Casimir inequalities for a spin-(3/2, 1, 1) Heisenberg strip with three sites, two triangles and one pendant spin per cell

Each cell n ∈ ℤ has spins aₙ, bₙ and cₙ of lengths 3/2, 1 and 1 (ħ = 1), and

H = Σₙ [aₙ·bₙ + aₙ·cₙ + cₙ·aₙ₊₁ + aₙ·aₙ₊₁ + cₙ·cₙ₊₁].

Bound the ground-state energy per cell, e, in exact rationals by adding angular momenta.

Bounds and percentage ranges are rounded outwards (lower ends down, upper ends up), but a fraction's decimal after ≈ is rounded to the nearest. The gap and percentages come from the printed bounds.

Averaged over n, let x = ⟨aₙ·bₙ⟩, y = ⟨aₙ·cₙ + cₙ·aₙ₊₁⟩/2, z = ⟨aₙ·aₙ₊₁⟩ and u = ⟨cₙ·cₙ₊₁⟩, so that e = x + 2y + z + u. A block here is two groups of spins, with one coupling inside each and one between them. The pairs in a group of total length A add up to [A(A + 1) − Σs(s + 1)]/2, and groups of lengths A ≥ B have a scalar product in [−B(A + 1), AB]. A block's lowest level, averaged over its images under the lattice's symmetries, is a linear inequality on the means, and a linear program combines these.

Single bonds give x ≥ −5/2, y ≥ −5/2, z ≥ −15/4 and u ≥ −2, so e ≥ −5/2 − 5 − 15/4 − 2 = −53/4 = −13.25.

Blocks of three spins:
- a₁·(b₁ + a₂) ≥ −3/2×(5/2 + 1), so x + z ≥ −21/4 (the last optimum had −25/4).
- (a₁ + c₁ + a₂)² ≥ 0 puts its three pairs' sum at or above (0 − 2×15/4 − 2)/2, so 2y + z ≥ −19/4 (was −35/4).
- With c₁ + c₂ of length 0, 1 or 2, 2 a₂·(c₁ + c₂) + 5 c₁·c₂ is at least 0 − 10 = −10, −5 − 5 = −10 or −9 + 5 = −4, so 4y + 5u ≥ −10 (was −20).
Then e = (3/5)x + (2/5)(x + z) + (3/5)(2y + z) + (1/5)(4y + 5u) ≥ −3/2 − 21/10 − 57/20 − 2 = −169/20 = −8.45. An optimal point is x = −5/2, y = −1, z = −11/4, u = −6/5.

Blocks of four spins:
- a₂·(a₁ + b₂ + a₃) ≥ −3/2×(4 + 1), so x + 2z ≥ −15/2 (was −8).
- With a₂ + c₂ of length ½, 3/2 or 5/2, 5 (c₁ + a₃)·(a₂ + c₂) + 7 a₂·c₂ is at least −35/4 − 35/2 = −105/4, −105/4 − 7 = −133/4 or −175/4 + 21/2 = −133/4, so 17y + 5z + 5u ≥ −133/4 (was −147/4).
Then e = (19/26)x + (7/26)(x + 2z) + (6/65)(17y + 5z + 5u) + (7/65)(4y + 5u) ≥ −95/52 − 105/52 − 399/130 − 14/13 = −1039/130 ≈ −7.9923. An optimal point is x = −5/2, y = −43/52, z = −5/2, u = −87/65. Such blocks of five or six gain nothing in x, y, z and u alone.

Bring in the uncoupled p = ⟨bₙ·cₙ + cₙ·bₙ₊₁⟩/2, which must cancel in the end:
- With a₂ + c₂ of length ½, 3/2 or 5/2, 5 (a₂ + c₂)·(c₁ + b₂ + a₃) + 9 a₂·c₂ is at least −45/4 − 45/2 = −135/4, −135/4 − 9 = −171/4 or −225/4 + 27/2 = −171/4, so 5x + 19y + 5z + 5u + 5p ≥ −171/4.
- (c₁ + a₂ + b₂ + c₂)² ≥ 3/4 (spin ½ or more) puts its six pairs' sum at or above (3/4 − 3×2 − 15/4)/2, so x + 2y + u + 2p ≥ −9/2.
- With c₁ + c₂ of length 0, 1 or 2, −b₂·(c₁ + c₂) + c₁·c₂ is at least 0 − 2 = −2, −1 − 1 = −2 or −2 + 1 = −1, so u − 2p ≥ −2.
Then e = (5/46)x + (2/23)(5x + 19y + 5z + 5u + 5p) + (4/23)(x + 2y + u + 2p) + (13/46)(x + 2z) + (9/23)(u − 2p) ≥ −25/92 − 171/46 − 18/23 − 195/92 − 18/23 = −353/46 ≈ −7.6739. An optimal point is x = −5/2, y = −31/46, z = −5/2, u = −61/46, p = 31/92.

Bring in the uncoupled q = ⟨aₙ·bₙ₊₁ + bₙ·aₙ₊₁⟩/2, r = ⟨aₙ·cₙ₊₁ + cₙ·aₙ₊₂⟩/2 and t = ⟨aₙ·aₙ₊₂⟩, which must cancel in the end:
- With a₁ + c₁ + b₂ + c₂ + a₃ of length 0, 1, 2, 3, 4, 5 or 6, 10 a₂·(a₁ + c₁ + b₂ + c₂ + a₃) + 3 (a₁·c₁ + a₁·b₂ + a₁·c₂ + a₁·a₃ + c₁·b₂ + c₁·c₂ + c₁·a₃ + b₂·c₂ + b₂·a₃ + c₂·a₃) is at least −81/4, −169/4, −225/4, −249/4, −261/4, −261/4 or −249/4, so 10x + 26y + 20z + 3u + 6p + 6q + 6r + 3t ≥ −261/4.
- With a₁ + c₁ + c₂ + a₃ of length 0, 1, 2, 3, 4 or 5, −4 b₂·(a₁ + c₁ + c₂ + a₃) + a₁·c₁ + a₁·c₂ + a₁·a₃ + c₁·c₂ + c₁·a₃ + c₂·a₃ is at least −23/4, −35/4, −43/4, −47/4, −47/4 or −43/4, so 2y + u − 8p − 8q + 2r + t ≥ −47/4.
- With a₁ + c₁ of length ½, 3/2 or 5/2, −5 a₃·(a₁ + c₁) + 3 a₁·c₁ is at least −15/4 − 15/2 = −45/4, −45/4 − 3 = −57/4 or −75/4 + 9/2 = −57/4, so 3y − 5r − 5t ≥ −57/4.
- c₂·(c₁ + c₃) ≥ −1×(2 + 1), so u ≥ −3/2.
- With c₁ + b₂ of length 0, 1 or 2, −4 a₃·(c₁ + b₂) + 3 c₁·b₂ is at least 0 − 6 = −6, −6 − 3 = −9 or −12 + 3 = −9, so 3p − 4q − 4r ≥ −9.
Then e = (13/60)x + (1/20)(10x + 26y + 20z + 3u + 6p + 6q + 6r + 3t) + (17/60)(x + 2y + u + 2p) + (1/60)(2y + u − 8p − 8q + 2r + t) + (1/30)(3y − 5r − 5t) + (29/240)u + (103/240)(u − 2p) + (1/24)(3p − 4q − 4r) ≥ −13/24 − 261/80 − 51/40 − 47/240 − 19/40 − 29/160 − 103/120 − 3/8 = −3439/480 ≈ −7.1646. An optimal point is x = −5/2, y = −1/2, z = −1039/480, u = −3/2, p = 1/4, q = 979/720, r = 97/90, t = 53/36.

All two-group blocks of up to six among seven consecutive spins (ordered a₁, b₁, c₁, a₂, …), with 13 unknowns, give e ≥ −7.0797 from 12 inequalities, a separate certificate that is not printed. The uncoupled p, q, r and t were picked with hindsight, by trying subsets of the means in this program's certificate.

From above, take products of blocks in which two groups at full length are coupled to their least total spin. The projection theorem gives the moments, and a bond between blocks has their product. Periods of 1, 2 and 3 cells were searched.
- Single spins, repeated every two cells: point a₁, b₂, c₂ up and b₁, c₁, a₂ down. Then x = −3/2, y = (2×3/2 − 2×3/2)/4 = 0, z = −9/4 and u = −1, so e ≤ −19/4 = −4.75.
- Pairs: nothing lower was found.
- Up to five spins, repeated every two cells: couple a₁ + b₂ + c₂ (spin 7/2) with b₁ + a₂ (spin 5/2) to total spin 1, pointing up, so that, for example, ⟨a₁·a₂⟩ = −81/28, ⟨b₁·b₂⟩ = −9/7, ⟨a₁·b₁⟩ = −27/14, ⟨aᶻ₁⟩ = 27/28, ⟨bᶻ₂⟩ = 9/14, ⟨bᶻ₁⟩ = −1/2 and ⟨aᶻ₂⟩ = −3/4; point c₁ down. Then x = −27/14, y = (3/4 + 243/392 − 27/28 − 27/14)/4 = −597/1568, z = (−81/28 − 81/112)/2 = −405/224 and u = −9/14, so e ≤ −8061/1568 ≈ −5.1409.

Numerically, locally translation-invariant density matrices on 7 spins certify e ≥ −6.823 (3 s for the best cluster tried), and a matrix-product state of bond dimension 32 certifies e ≤ −6.221 (2 s). The gap between the rational bounds −7.0797 (from all two-group blocks) and −8061/1568 is 1.94, about 31% of |e| ≈ 6.221. By the numerical bounds, the rational lower bound's own error is 13 to 45% of that gap.

The matrix-product state has x = −2.103, y = −0.356, z = −2.195, u = −1.211, p = 0.183, q = 1.226, r = 0.616 and t = 1.196 (uncertified). Its excess over −3439/480, which includes its own error, is the sum of each inequality's slack times its multiplier:

inequality | slack | multiplier | product
x ≥ −5/2 | 0.397 | 13/60 | 0.086
10x + 26y + 20z + 3u + 6p + 6q + 6r + 3t ≥ −261/4 | 3.169 | 1/20 | 0.158
x + 2y + u + 2p ≥ −9/2 | 0.840 | 17/60 | 0.238
2y + u − 8p − 8q + 2r + t ≥ −47/4 | 0.983 | 1/60 | 0.016
3y − 5r − 5t ≥ −57/4 | 4.122 | 1/30 | 0.137
u ≥ −3/2 | 0.289 | 29/240 | 0.035
u − 2p ≥ −2 | 0.423 | 103/240 | 0.182
3p − 4q − 4r ≥ −9 | 2.181 | 1/24 | 0.091

These products, from the rounded means, add up to 0.943.

With coupling J on the u bonds, e = x + 2y + z + Ju. Keep to coupled pairs. Other blocks then matter too:
- With a₁ + a₂ of length 0, 1, 2 or 3, 2 c₁·(a₁ + a₂) + a₁·a₂ is at least 0 − 15/4 = −15/4, −4 − 11/4 = −27/4, −6 − 3/4 = −27/4 or −8 + 9/4 = −23/4, so 4y + z ≥ −27/4.
- With a₂ + c₂ of length ½, 3/2 or 5/2, 3 (c₁ + a₃)·(a₂ + c₂) + 7 a₂·c₂ is at least −21/4 − 35/2 = −91/4, −63/4 − 7 = −91/4 or −105/4 + 21/2 = −63/4, so 13y + 3z + 3u ≥ −91/4.

J | optimal x, y, z, u | e ≥
0 to 6/13 | −5/2, −17/16, −5/2, −23/48 | −57/8 − (23/48)J
6/13 to 10/17 | −5/2, −1, −5/2, −3/4 | −7 − (3/4)J
10/17 to 5/2 | −5/2, −43/52, −5/2, −87/65 | −173/26 − (87/65)J
5/2 to 4 | −5/2, −5/8, −5/2, −3/2 | −25/4 − (3/2)J